Conditions for an energy difference from 2-RDM bounds: one C≡N bond and one lone pair of Co(CN)₅²⁻

Co(CN)₅²⁻, square pyramidal at the metal. Bond lengths in Å: C10–N11 1.17. We keep 8 electrons in 7 localized RHF/6-31G orbitals, and freeze the other 86. Filled in the mean field: 1 = σ(C10–N11), 2 = sp(N11), 3 = π(C10–N11), 4 = π′(C10–N11). Empty: 5 = π*′(C10–N11), 6 = π*(C10–N11), 7 = σ*(C10–N11).

H = Σ h_pq E_pq + ½ Σ (pq|rs)(E_pq E_rs − δ_qr E_ps), where E_pq = a_p†a_q + b_p†b_q, and a and b annihilate up and down electrons. Our bounds are for this finite model, defined by these rounded integrals, with h_pq = h_qp, (pq|rs) = (qp|rs) = (rs|pq) and all others zero. Repulsion integrals under 8 were replaced by their mean field. All energies are in millihartree.
h11 = −4940, h22 = −3935, h33 = −3663, h44 = −3599, h55 = −3306, h66 = −3241, h77 = −3122, h12 = −97, h17 = 433, h24 = −1, h27 = 85, h36 = 486, h45 = 509, h57 = 1
(11|11) = 853, (11|22) = 507, (11|33) = 586, (11|44) = 577, (11|55) = 580, (11|66) = 576, (11|77) = 750, (22|22) = 754, (22|33) = 493, (22|44) = 475, (22|55) = 489, (22|66) = 472, (22|77) = 509, (33|33) = 519, (33|44) = 470, (33|55) = 482, (33|66) = 515, (33|77) = 554, (44|44) = 504, (44|55) = 515, (44|66) = 474, (44|77) = 548, (55|55) = 553, (55|66) = 508, (55|77) = 575, (66|66) = 551, (66|77) = 573, (77|77) = 716
(12|12) = 18, (13|13) = 78, (14|14) = 76, (15|15) = 31, (16|16) = 30, (17|17) = 152, (23|23) = 47, (24|24) = 43, (25|25) = 54, (26|26) = 49, (27|27) = 32, (34|34) = 21, (35|35) = 15, (36|36) = 153, (37|37) = 32, (45|45) = 155, (46|46) = 15, (47|47) = 31, (56|56) = 22, (57|57) = 47, (67|67) = 47
(11|12) = −41, (11|17) = −58, (11|27) = −50, (11|36) = −39, (11|45) = −44, (22|12) = 23, (22|17) = −112, (22|27) = 55, (22|36) = −169, (22|45) = −171, (33|17) = −43, (33|27) = −23, (33|36) = −51, (33|45) = −46, (44|17) = −33, (44|27) = −25, (44|36) = −33, (44|45) = −40, (55|12) = −8, (55|17) = −20, (55|27) = −27, (55|36) = −17, (55|45) = −19, (66|12) = −12, (66|17) = −8, (66|27) = −30, (77|12) = −33, (77|17) = −41, (77|27) = −39, (77|36) = −23, (77|45) = −27
(12|17) = −27, (12|36) = −32, (12|45) = −32, (13|23) = 27, (13|26) = −38, (13|67) = 55, (14|15) = −9, (14|24) = 24, (14|25) = −38, (14|57) = 54, (15|24) = −21, (15|25) = 16, (15|47) = 30, (16|23) = −21, (16|26) = 13, (16|37) = 30, (17|27) = −27, (17|36) = 115, (17|45) = 116, (23|26) = −46, (23|37) = −15, (23|67) = 13, (24|25) = −45, (24|47) = −14, (24|57) = 13, (25|57) = −25, (26|67) = −24, (27|36) = −29, (27|45) = −29, (34|56) = 19, (35|46) = 15, (36|45) = 124

Let Δ be the energy of the lowest doublet with 7 electrons less that of the lowest singlet with 8, which is an ionization energy within these orbitals. The difference of two lower bounds only estimates Δ. A rigorous window takes each lower bound against the other state's upper bound, so its width is the sum of the two gaps. Which conditions narrow it? The variational 2-RDM (two-electron reduced density matrix) lower bound, or bootstrap, is a semidefinite program. Its unknowns are the one- and two-body moments (expectation values), and it minimizes ⟨H⟩ under conditions that the true state meets. The moments that it finds, the minimizer, need not be those of any state. They can be taken real, and averaged over spin rotations and the changes of orbitals' signs that leave H unchanged. For an open shell, averaging over rotations makes the program smaller but the bound weaker. We start with the sum rules ⟨N⟩ = 8, ⟨E_pq N⟩ = 8⟨E_pq⟩ and ⟨S²⟩ = 0 for the singlet, or ⟨N⟩ = 7, ⟨E_pq N⟩ = 7⟨E_pq⟩ and ⟨S²⟩ = ¾ for the doublet, and with ⟨O†O⟩ ≥ 0 for every O that removes two electrons (the P condition), adds two (Q) or moves one (G). At each step we try further conditions, going on to larger ones, up to a limit, if none gains much. We shortlist them by their results, and from that list keep for both states the cheapest that narrows the window at least nine tenths as much as the best. Where a cost differs between the states we give the larger.

For orbital 1, say, α1 = a1†a1, β1 = b1†b1, α1′ = 1 − α1, n1 = E11, m1 = 2 − n1, q1 = n1 − 1, S1 is its spin, and z1, s1 and d1 project on zero, single and double occupation. Numbers are computed in floating point unless they are called proved. Proved bounds are rounded outwards. Unproved energies and gains can be off by 1 in their last digit, as we round them so that they add up. Working uses the printed numbers, an expectation value given without working uses the unrounded moments, and a 0 may be a small number rounded.

The upper bounds come from trial states. Their main configurations are given as the number of electrons in each orbital, with their weights rounded down.
With 8 electrons, the lowest singlet eigenvector is at −17894.025, with 2222000 93.0%, 2211110 2.0%, 2220200 1.6%, 2202020 1.5%, 1221101 0.44%, 1212011 0.43%.
With 7 electrons, the lowest doublet eigenvector is at −17677.557, with 2212000 93.9%, 2210200 1.8%, 2201110 1.4%, 1211101 0.47%, 2211100 0.42%, 2022010 0.31%.
They put Δ at 216.468.

Step 1. P, Q and G leave gaps of 5.698 and 33.759. So the difference of the two lower bounds has an error of −28.061, and the window on Δ has width 39.457.

We look at the singlet. We show a few of the moments, rounded, in units of 10⁻⁴. We mostly pick ones that differ a lot from the trial state's, or that a test below depends on.
moment | meaning | trial state | minimizer
n5 | electrons in π*′(C10–N11) | 648 | 729
n6 | electrons in π*(C10–N11) | 633 | 716
m1n7 | holes in σ(C10–N11) times electrons in σ*(C10–N11) | 171 | 212
S5·S6 | spin correlation of π*′(C10–N11) and π*(C10–N11) | −74 | −120
E71² | a pair from σ(C10–N11) to σ*(C10–N11) | −825 | −938
E76² | a pair from π*(C10–N11) to σ*(C10–N11) | 48 | 76
E63E54 | electrons from π(C10–N11) to π*(C10–N11) and from π′(C10–N11) to π*′(C10–N11) | −2700 | −2958
Against the trial state, the minimizer changes the terms of H that move no electrons by +9.63. Among the others, it saves most on moving two electrons from π(C10–N11) and π′(C10–N11) to π*′(C10–N11) and π*(C10–N11) (−6.58).

To find the numbered tests, we scan thousands of simple inequalities at the minimizer, and pick a few that it breaks, favouring short ones with a large estimated gain.

Erdahl's T1 condition is ⟨O†O + OO†⟩ ≥ 0 for any sum O of products of three annihilators. The three-body terms cancel.
(1) This tests the amplitude for moving a pair from π*′(C10–N11) to σ*(C10–N11) with the T1 operators u = a1a7b7, v = a1a5b5 and w = a1a6b6, writing (u,v) for ⟨u†v + vu†⟩.
(u,u) = ⟨α1α7β7 + α1′α7′β7′⟩ = ⟨α1′ − α1′α7 − α1′β7 + α7β7⟩ = 75 − 67 − 39 + 33 = 2
(v,v) = ⟨α1α5β5 + α1′α5′β5′⟩ = ⟨α1′ − α1′α5 − α1′β5 + α5β5⟩ = 75 − 21 − 36 + 213 = 231
(w,w) = ⟨α1α6β6 + α1′α6′β6′⟩ = ⟨α1′ − α1′α6 − α1′β6 + α6β6⟩ = 75 − 19 − 33 + 203 = 226
(u,v) = ⟨a7†b7†b5a5⟩ = 38
(u,w) = ⟨a7†b7†b6a6⟩ = 38
(v,w) = ⟨a6†b6†b5a5⟩ = 24
For O = 8u − v − w, (O,O) = 64(2) + 231 + 226 − 16(38) − 16(38) + 2(24) = −583, which is impossible. The trial state gives 236. Mixing in 583/819 ≈ 71% of the trial state would repair it, so alone it can close at most that much of the gap.

We look at the doublet. The unit is now 10⁻³.
moment | meaning | trial state | minimizer
q3 | excess electrons in π(C10–N11) | −16 | 473
s3 | π(C10–N11) singly occupied | 975 | 501
m2n5 | holes in sp(N11) times electrons in π*′(C10–N11) | 7 | 88
m4n5 | holes in π′(C10–N11) times electrons in π*′(C10–N11) | 105 | 133
E63² | a pair from π(C10–N11) to π*(C10–N11) | 0 | −193
Against the trial state, the minimizer changes the terms of H that move no electrons by +61.34. Among the others, it saves most on moving a pair from π(C10–N11) to π*(C10–N11) (−29.48), then two electrons from π(C10–N11) and π′(C10–N11) to π*′(C10–N11) and π*(C10–N11) (−17.39), then an electron from π′(C10–N11) to π*′(C10–N11) (−12.83).

(2) X = m4 − n5, or 2 less the electrons in π′(C10–N11) and π*′(C10–N11), takes integer values, so X² ≥ X.
⟨X⟩ = ⟨m4 − n5⟩ = 442 − 76 = 366
⟨X²⟩ = ⟨m4 + n5 + 2 z4 + 2 d5 − 2 m4n5⟩ = 442 + 76 + 2(16) + 2(28) − 2(133) = 340
⟨½X(X − 1)⟩ = ½(340) − ½(366) = −13, which is impossible. The trial state gives 4.5.

(3) X = α2′ + α4′ + β4′ − α5 − β5 takes integer values, so X(X − 1) ≥ 0.
⟨½X(X − 1)⟩ = ⟨α5 + β5 + α2′α4′ + α2′β4′ − α2′α5 − α2′β5 + α4′β4′ − α4′α5 − β4′α5 − α4′β5 − β4′β5 + α5β5⟩ = 38 + 38 + 16 + 19 − 21 − 23 + 16 − 37 − 29 − 29 − 37 + 28 = −21, which is impossible. The trial state gives 1.9.

T2 is like T1, but for products of a creator followed by two annihilators. Braces limit O to some orbitals. Three sets in braces give the orbitals for each of O's three factors. Doublet or quartet limits O to that spin. We can ask that a few orbitals have a positive reduced density matrix, with only the electron numbers and spins that the other orbitals can complete. Its higher moments are new unknowns, shared with any other condition on those orbitals.
A condition's cost is its number of Lagrange multipliers: one for an equation or inequality, and r(r + 1)/2 for each spin block with r rows, which makes 3724 for P, Q and G. Its gain is the rise in the bound when we add it and solve again.
To search for good orbitals for a type of condition, we estimate the gains of many choices for one state, solve with up to three of the most promising, and list the best for that state. Other candidates may just take the orbitals of a numbered test. In all we solve with 26 conditions, and list 13. From a long list like this one we also drop some at random, but never the best of all for that state.
condition | cost | singlet's gain | doublet's gain | error | width
(1) alone | 1 | 0.064 | 0.001 | −28.124 | 39.392
density matrix of {4,5} | 15 | 0.000 | 0.389 | −27.672 | 39.068
(2) for every choice of orbitals | 21 | 0.000 | 0.424 | −27.637 | 39.033
(3) for every choice of orbitals | 105 | 0.000 | 1.146 | −26.915 | 38.311
density matrix of {2,4,5} | 105 | 0.026 | 1.838 | −26.249 | 37.593
T1 on {1,5,6,7} | 220 | 0.064 | 0.074 | −28.051 | 39.319
T1 on {3,4,5,6} | 220 | 0.033 | 2.887 | −25.207 | 36.537
density matrices of {1,2,7}, {2,3,6} and {2,4,5} | 315 | 0.487 | 6.672 | −21.876 | 32.298
density matrices of {1,2,4}, {1,2,7}, {3,5,6} and {4,5,6} | 420 | 0.454 | 5.309 | −23.206 | 33.694
T2 on {1,2,7} | 423 | 0.205 | 1.707 | −26.559 | 37.545
doublet T1 on {3,5,6}{2,3,4,5}{2,3,4,6} | 741 | 0.104 | 4.887 | −23.278 | 34.466
T1 on {1,2,3,6,7} | 875 | 0.361 | 5.714 | −22.708 | 33.382
quartet T2 on {2,5,6,7}†{1,4,5,6,7}{3,4,5,6,7} | 1830 | 0.180 | 3.303 | −24.938 | 35.974
We keep the density matrices of {1,2,7}, {2,3,6} and {2,4,5}, and the gaps become 5.211 and 27.087.

Step 2. The doublet has the larger gap.
moment | meaning | trial state | minimizer
q3 | excess electrons in π(C10–N11) | −16 | 417
s3 | π(C10–N11) singly occupied | 975 | 547
z1 | σ(C10–N11) empty | 2 | 6
S3·S5 | spin correlation of π(C10–N11) and π*′(C10–N11) | 1 | 11
E63² | a pair from π(C10–N11) to π*(C10–N11) | 0 | −161

The negative eigenvalues of the whole T1 matrix, over spin orbitals, add up to −286 in those units, with most weight on products of the orbitals 127 (8%), 345 (8%), 246 (7%) and 346 (6%). Those of T2 add up to −760, led by 5†35 (3%), 3†17 (3%), 6†17 (3%) and 7†56 (3%).

(4) The spin of π(C10–N11) can couple to π*′(C10–N11) only while that holds one electron, and S3·S5 is −¾ in a singlet and ¼ in a triplet. So S3·S5 ≤ ¼ s5.
⟨¼ s5 − S3·S5⟩ = ¼(25) − 11 = −4.75, which is impossible. The trial state gives 5.7. So alone it can close at most 4.75/10.45 ≈ 45% of the gap.

(5) The spin of σ(C10–N11) can't pair fully with π(C10–N11), π′(C10–N11) and σ*(C10–N11) at once. They have spin j ≤ 3/2, and its product with a spin ½ is at least −(j + 1)/2. So S1·(S3 + S4 + S7) ≥ −(5/4) s1.
⟨(5/4) s1 + S1·S3 + S1·S4 + S1·S7⟩ = (5/4)(8) + (−7) + (−7) + (−4) = −8, which is impossible. The trial state gives 4.7. So alone it can close at most 8/12.7 ≈ 63% of the gap.

We solve with 23 conditions, and list 10.
condition | cost | singlet's gain | doublet's gain | error | width
(5) alone | 1 | 0.000 | 0.209 | −21.667 | 32.089
(4) alone | 1 | 0.000 | 0.134 | −21.742 | 32.164
(4) for every choice of orbitals | 42 | 0.000 | 0.319 | −21.557 | 31.979
quartet T1 on {1,2,3,4,6,7} | 210 | 0.019 | 1.359 | −20.536 | 30.920
quartet T1 | 630 | 0.132 | 5.483 | −16.525 | 26.683
density matrix of {1,3,4,7} | 943 | 0.146 | 1.311 | −20.711 | 30.841
doublet T1 on {5,6,7}{1,3,4,5}{1,3,4,6,7} | 1830 | 0.207 | 3.121 | −18.962 | 28.970
density matrices of {1,2,3,7} and {3,4,5,6} | 1886 | 0.345 | 11.343 | −10.878 | 20.610
T1 on {2,3,4,5,6,7} | 2695 | 0.201 | 3.571 | −18.506 | 28.526
quartet T2 on {1,5,6,7}†{1,3,4,5,6,7}{2,3,4,5,6,7} | 3570 | 0.372 | 3.339 | −18.909 | 28.587
We keep the density matrices of {1,2,3,7} and {3,4,5,6}, and the gaps become 4.866 and 15.744.

Step 3. The doublet has the larger gap.
moment | meaning | trial state | minimizer
q3 | excess electrons in π(C10–N11) | −16 | 375
s3 | π(C10–N11) singly occupied | 975 | 585
m2n7 | holes in sp(N11) times electrons in σ*(C10–N11) | 4 | 27
m2q3 | holes in sp(N11) times excess electrons in π(C10–N11) | 7 | 75
E63² | a pair from π(C10–N11) to π*(C10–N11) | 0 | −116

(6) This tests the amplitude for moving two electrons from π′(C10–N11) and π*′(C10–N11) to σ(C10–N11) and σ*(C10–N11) with the T1 operators u = a1a2a7, v = a2a3a6 and w = a2a4a5.
(u,u) = ⟨α1α2α7 + α1′α2′α7′⟩ = ⟨α7 + α1′α2′ − α1′α7 − α2′α7⟩ = 11 + 6 − 9 − 7 = 1
(v,v) = ⟨α2α3α6 + α2′α3′α6′⟩ = ⟨α2′ − α2′α3 − α2′α6 + α3α6⟩ = 48 − 43 − 8 + 3 = 0
(w,w) = ⟨α2α4α5 + α2′α4′α5′⟩ = ⟨α5 + α2′α4′ − α2′α5 − α4′α5⟩ = 33 + 6 − 8 − 29 = 2
(u,v) = ⟨−a3†a6†a7a1⟩ = 1
(u,w) = ⟨−a1†a7†a5a4⟩ = 3
(v,w) = ⟨a3†a6†a5a4⟩ = 0
For O = 2u − v − w, (O,O) = 4(1) + 0 + 2 − 4(1) − 4(3) + 2(0) = −10, which is impossible. The trial state gives 2.5. So alone it can close at most 10/12.5 ≈ 80% of the gap.

T2′ extends T2 by letting each of its two squares add its own single annihilators, on any of the same orbitals, to O.
We solve with 10 conditions, and list 8.
condition | cost | singlet's gain | doublet's gain | error | width
(6) alone | 1 | 0.000 | 0.732 | −10.146 | 19.878
density matrices of {1,4,7}, {1,5,7}, {1,6,7} and {4,5,7} | 420 | 0.040 | 1.181 | −9.737 | 19.389
T2 on {1,5,7} | 423 | 0.000 | 0.223 | −10.655 | 20.387
quartet T1 | 630 | 0.230 | 2.090 | −9.018 | 18.290
doublet T1 on {1,2,6,7}{1,2,3,4,6}{1,2,4,5,7} | 4465 | 0.802 | 3.502 | −8.178 | 16.306
all of T1 | 6958 | 1.351 | 4.923 | −7.306 | 14.336
T2′ on {1,2,3,6,7} | 10455 | 0.679 | 2.439 | −9.118 | 17.492
T2 on {1,2,7}†{1,2,5,6,7}{1,2,3,4,5,6,7} | 11010 | 0.535 | 2.350 | −9.063 | 17.725
We keep all of T1, and the gaps become 3.515 and 10.821.

In one more step we find no promising test that differs much from the earlier ones. We solve with 4 conditions, but the one that we would keep narrows the window by only 6%. We stop without it.

For comparison, P, Q and G would leave 3.775 and 18.232 with all of T1 at a cost of 6958, or 0.805 and 2.058 with all of T2′ at a cost of 74781.

For the member of the multiplet with Sz = S, which S₊ annihilates, instead of the average over rotations, P, Q and G alone would cost 10675 and leave an energy gap of 16.663 for the doublet.

For the conditions that we kept, the Lagrange multipliers write H as a constant plus terms with nonnegative expectation values (a sum-of-squares certificate, too long to print). Rounding them and the trial states, checking in exact arithmetic and rounding the result outwards proves −17897.540 ≤ E(singlet) ≤ −17894.024 and −17688.379 ≤ E(doublet) ≤ −17677.556.
So 205.645 ≤ Δ ≤ 219.984.